A particle in a wavy disc with the harmonics 2 and 6

A hard wall follows (1.25ρ cos t, ρ sin t), with ρ = 1 − 0.2 cos 2t + 0.05 cos 6t. Bound the lowest eigenvalue λ of the continuum −∇² inside.

Bounds, including those on the sums u and v, are rounded outwards (lower ones down, upper ones up). Percentages come from the printed bounds.

The area is 1.2765625π, so Faber–Krahn gives λ ≥ 4.530. In polar coordinates, these two sums solve −∇²ψ = k²ψ exactly, for k = 2.13 and 2.19:

u = J₀(2.13r) − 0.26 J₂(2.13r) cos 2θ − 0.64 J₄(2.13r) cos 4θ + 16 J₆(2.13r) cos 6θ + 410 J₈(2.13r) cos 8θ + 12000 J₁₀(2.13r) cos 10θ
v = J₀(2.19r) − 0.26 J₂(2.19r) cos 2θ − 0.31 J₄(2.19r) cos 4θ + 16 J₆(2.19r) cos 6θ + 370 J₈(2.19r) cos 8θ + 9700 J₁₀(2.19r) cos 10θ

Along the part of the wall that symmetry doesn't repeat, with each term rounded to three decimals and left out if that gives zero:

t | r, θ | u on the wall | v on the wall
0° | 1.063, 0.0° | 0.076 − 0.106 − 0.034 + 0.039 + 0.024 + 0.010 = 0.009 | 0.041 − 0.109 − 0.018 + 0.045 + 0.026 + 0.011 = −0.004
7.5° | 1.049, 6.0° | 0.091 − 0.102 − 0.029 + 0.029 + 0.014 + 0.004 = 0.007 | 0.056 − 0.105 − 0.016 + 0.034 + 0.016 + 0.005 = −0.010
15° | 1.021, 12.1° | 0.125 − 0.092 − 0.019 + 0.009 − 0.002 − 0.004 = 0.017 | 0.091 − 0.095 − 0.010 + 0.011 − 0.002 − 0.004 = −0.009
22.5° | 1.002, 18.3° | 0.148 − 0.080 − 0.008 − 0.009 − 0.013 − 0.006 = 0.032 | 0.114 − 0.082 − 0.004 − 0.011 − 0.014 − 0.006 = −0.003
30° | 1.014, 24.8° | 0.133 − 0.065 + 0.005 − 0.025 − 0.016 − 0.002 = 0.030 | 0.099 − 0.067 + 0.002 − 0.030 − 0.017 − 0.003 = −0.016
37.5° | 1.062, 31.5° | 0.076 − 0.048 + 0.020 − 0.038 − 0.007 + 0.007 = 0.010 | 0.041 − 0.049 + 0.011 − 0.045 − 0.008 + 0.008 = −0.042
45° | 1.132, 38.7° | −0.003 − 0.025 + 0.038 − 0.034 + 0.024 + 0.017 = 0.017 | −0.038 − 0.025 + 0.020 − 0.040 + 0.027 + 0.018 = −0.038
52.5° | 1.195, 46.2° | −0.071 + 0.005 + 0.050 + 0.009 + 0.058 − 0.007 = 0.044 | −0.105 + 0.005 + 0.027 + 0.011 + 0.064 − 0.007 = −0.005
60° | 1.228, 54.2° | −0.104 + 0.038 + 0.044 + 0.071 + 0.020 − 0.041 = 0.028 | −0.138 + 0.038 + 0.023 + 0.083 + 0.023 − 0.044 = −0.015
67.5° | 1.224, 62.6° | −0.100 + 0.069 + 0.018 + 0.082 − 0.055 − 0.003 = 0.011 | −0.134 + 0.070 + 0.010 + 0.096 − 0.061 − 0.003 = −0.022
75° | 1.195, 71.5° | −0.071 + 0.094 − 0.014 + 0.027 − 0.050 + 0.032 = 0.018 | −0.105 + 0.096 − 0.007 + 0.031 − 0.055 + 0.034 = −0.006
82.5° | 1.163, 80.7° | −0.037 + 0.109 − 0.036 − 0.036 + 0.012 + 0.001 = 0.013 | −0.072 + 0.111 − 0.019 − 0.042 + 0.014 + 0.002 = −0.006
90° | 1.150, 90.0° | −0.023 + 0.114 − 0.044 − 0.060 + 0.044 − 0.022 = 0.009 | −0.058 + 0.117 − 0.023 − 0.070 + 0.049 − 0.023 = −0.008

A fine grid with a bound on the second derivative proves u ≥ 0.0070 and v ≤ −0.0027 on the whole wall. As v(0) = 1, a nodal domain of v lies inside, so λ ≤ 2.19² = 4.7961. If u were negative somewhere inside, that nodal domain would have the level 2.13², and so by Faber–Krahn an area of at least 1.274π. For r ≤ 0.1, |Jₘ(x)| ≤ (x/2)ᵐ/m! gives u ≥ J₀(0.213) − 0.002 > 0. The remaining area 1.2665625π is too small. So u is positive, and by Barta λ ≥ 2.13² = 4.5369. Linear programs for the coefficients, which must leave a margin for the gaps in the grid, give:

highest order | lower | upper | gap/upper | time
0 | 3.81 | 5.78 | 34% | 0.1 s
2 | 4.08 | 5.17 | 21% | 0.2 s
4 | 4.29 | 4.92 | 13% | 0.2 s
8 | 4.50 | 4.86 | 7.4% | 0.3 s
14 | 4.648 | 4.714 | 1.4% | 0.4 s
22 | 4.668 | 4.695 | 0.58% | 0.7 s
34 | 4.674 | 4.688 | 0.30% | 1.0 s

The best lower bound, 4.674, beats Faber–Krahn by 3.2%.